Ising star of five spins with a uniform cavity mode

With Pauli matrices X, Y, Z, and no cut-off on the quanta, whose energy is the unit,
H = h + a†a + gV(a + a†), g = 0.2,
h = 0.25(X₁ + X₂ + X₃ + X₄ + X₅) − 0.5(Z₁Z₂ + Z₁Z₃ + Z₁Z₄ + Z₁Z₅),
V = Z₁ + Z₂ + Z₃ + Z₄ + Z₅.
Enclose the lowest energy E.

Bounds, which may include a small safety margin, are rounded outwards (lower ones down, upper ones up). Gaps come from the printed numbers.

h has the lowest level −2.265. With |A|² = A†A, dropping |a + gV|² leaves h − 0.04V² ≥ −3.168, where
V² = 5 + 2(Z₁Z₂ + Z₁Z₃ + Z₁Z₄ + Z₁Z₅ + Z₂Z₃ + Z₂Z₄ + Z₂Z₅ + Z₃Z₄ + Z₃Z₅ + Z₄Z₅).
The bound ignores the commutators
C = [h, V] = −0.5i(Y₁ + Y₂ + Y₃ + Y₄ + Y₅),
D = [V, C] = −X₁ − X₂ − X₃ − X₄ − X₅,
C†C = 1.25 + 0.5(Y₁Y₂ + Y₁Y₃ + Y₁Y₄ + Y₁Y₅ + Y₂Y₃ + Y₂Y₄ + Y₂Y₅ + Y₃Y₄ + Y₃Y₅ + Y₄Y₅).

Eigenstates have ⟨[H, Va]⟩ = ⟨(C − V)a − gV²⟩ = 0. Adding cg times this and its adjoint turns the square into |a + g(1 − c)V − gcC|², and leaves h − g²[(1 + c²)V² − c(1 − c)D + c²C†C]. Its lowest level, a lower bound on E for any c, is at least −3.167 at c = 0.01, −3.167 at 0.02, −3.167 at 0.03, −3.168 at 0.05 and −3.173 at 0.1 (near the best of eleven values tried, 10 ms in all). For c = 0.03 the operator is
h − 0.040036V² + 0.001164D − 0.000036C†C = −0.200225 + 0.248836(X₁ + X₂ + X₃ + X₄ + X₅) − 0.000018(Y₁Y₂ + Y₁Y₃ + Y₁Y₄ + Y₁Y₅ + Y₂Y₃ + Y₂Y₄ + Y₂Y₅ + Y₃Y₄ + Y₃Y₅ + Y₄Y₅) − 0.580072(Z₁Z₂ + Z₁Z₃ + Z₁Z₄ + Z₁Z₅) − 0.080072(Z₂Z₃ + Z₂Z₄ + Z₂Z₅ + Z₃Z₄ + Z₃Z₅ + Z₄Z₅).

The adiabatic bound works with the coordinate q = (a + a†)/2 instead. The zero-point energy of an oscillator of frequency κ gives a†a ≥ (1 − κ²)q² − (1 − κ)/2, and what is left can be minimized at each q. The lowest level of h + 0.4qV is concave in q, so it lies above its chords, and its slope is at most 2 in size. At q = 0, ±0.2, …, ±1.2 it is at least −2.266, −2.624, −2.999, −3.38, −3.764, −4.15, −4.539. With κ = 0.25 the worst piece is −2.205 − 1.945q + 0.9375q² − 0.375, at q ≈ 1.037, so E ≥ −3.589. A finer and wider grid gives −3.589 at κ = 0.25, and a coherent state at q = 0.95 gives E ≤ −3.150.

Ritz gives −2.816 with 1 quantum, −3.034 with 2, −3.1469 with 4 and −3.1562930 with 8. From below, E ≥ x if every 32×32 pivot Fₙ = h + n − x − (n + 1)g²VFₙ₊₁⁻¹V is positive, where a completed square shows Fₙ ≥ n/2 for large n. With that and Ritz at 18 quanta, E is in [−3.1562989, −3.1562988] (50 ms). Relative to the shift from h's level (≈ 0.891) the gaps are 1.3% (square), 1.2% (commutator) and 49% (adiabatic).

uncertified means | h | V² | D | C†C
lowest level at c = 0 | −2.23 | 23.45 | 1.35 | 1.11
at c = 0.03 | −2.23 | 23.47 | 1.35 | 1.11
Ritz state, with ⟨a†a⟩ ≈ 0.93 | −2.22 | 23.63 | 1.25 | 1.20

As g varies, with the lower bounds on the left:
g | square | commutator (c) | adiabatic (κ) | E | coherent state
0.05 | −2.319 | −2.319 (0.05) | −2.501 (0.75) | [−2.317, −2.316] | −2.307
0.1 | −2.482 | −2.482 (0.03) | −2.789 (0.55) | [−2.477, −2.476] | −2.467
0.15 | −2.763 | −2.762 (0.03) | −3.144 (0.35) | [−2.754, −2.753] | −2.746
0.2 | −3.168 | −3.167 (0.03) | −3.589 (0.25) | [−3.157, −3.156] | −3.150
0.3 | −4.365 | −4.364 (0.02) | −4.823 (0.1) | [−4.354, −4.353] | −4.349
0.4 | −6.080 | −6.080 (0.01) | −6.554 (0.05) | [−6.071, −6.070] | −6.068